A Delsarte–Yudin test of an eigenspace embedding of the block graph of a Steiner system S(2, 4, 25) as a ground state of −ln r on S²⁴

N = 50 classical particles lie on the unit sphere in ℝ²⁵, and r is the chord between two. The energy E sums −ln r over all 1225 pairs, and E₀ is its minimum. The candidate is the vertices of the block graph of a Steiner system S(2, 4, 25), which is distance-regular with intersection array {28, 12; 1, 16}, projected on the eigenspace −4 of its adjacency matrix and normalized.

Bounds are rounded outwards (lower ones down, upper ones up). Unlike other decimals, differences from a bound (also as percentages) use its printed value.

A vertex has 28, 21 others at graph distances 1, 2. The eigenvalue equation for the inner products t_i at distance i reads 28t₁ = −4, 1 + 15t₁ + 12t₂ = −4t₁, so they are −1/7, 1/7. Their squares sum to 2 over all vertices, which confirms the dimension 50/2 = 25.

With t = x·y = 1 − r²/2, a pair has f(t) = −½ ln(2 − 2t). The zonal polynomials of S²⁴ are P₁ = t, P₂ = (25t² − 1)/24, P₃ = (9t³ − t)/8, … Decimals are calculated from unrounded values, and then rounded.
t | partners n | f | P₂ | P₃
−1/7 | 28 | −0.413339 | −1/49 | 5/343
1/7 | 21 | −0.269498 | −1/49 | −5/343
So E/N = ½ Σ n f = −8.61648. The candidate's structure factors S_k = 1 + Σ n P_k are S₁ = 0, S₂ = 0, S₃ = 54/49, so it's a 2-design. Any configuration's S_k are sums of squares, and for h = Σ c_k P_k,
2E/N = 50c₀ − h(1) + Σ n (f − h) + Σ_(k≥1) c_k S_k.
A bound needs h ≤ f and c₁, c₂, … ≥ 0.

Interpolating f at its own −1/7, −1/7, 1/7, 1/7 gives Newton coefficients −0.413339, 0.4375, 0.230803, 0.170839, and h = −0.336419 + 0.518939 P₁ + 0.245 P₂ + 0.151857 P₃. It proves E₀/N ≥ −8.7002, and misses the candidate by (c₃S₃)/2 ≈ 0.0837.

In an ideal 2-design, the 49 partners would have Σt = −1, Σt² = 1. Radau quadrature puts them at −1 and the root of t, with weights 1, 48. The divided differences of f at −1, 0, 0 are
order 0: −0.693147, −0.346574, −0.346574
order 1: 0.346574, 0.5
order 2: 0.153426
Newton's products expand as
t + 1 = 1 + P₁
(t + 1)t = 1/25 + P₁ + (24/25) P₂
So h = −0.340437 + 0.5 P₁ + 0.147289 P₂. The slack f − h = (t + 1)t² f⁽³⁾(ξ)/6 is nonnegative, like every derivative of f. Hence E₀/N ≥ (50c₀ − h(1))/2 ≈ (50 × (−0.340437) − 0.30685)/2, and
−8.6644 ≤ E₀/N ≤ −8.6164.

These bounds differ by 0.0480, which is 12% of the 0.386 saved over random positions. Of the slack, 44.8% comes from t = −1/7 and 55.2% from t = 1/7. The candidate is not a ground state: numerical descent reaches a verified E/N ≤ −8.6643, which is below the candidate's E/N by 0.0478, or over 99% of the gap. So −8.6644 ≤ E₀/N ≤ −8.6643.

Lower degrees give −8.74 (degree 1, contacts at −0.02).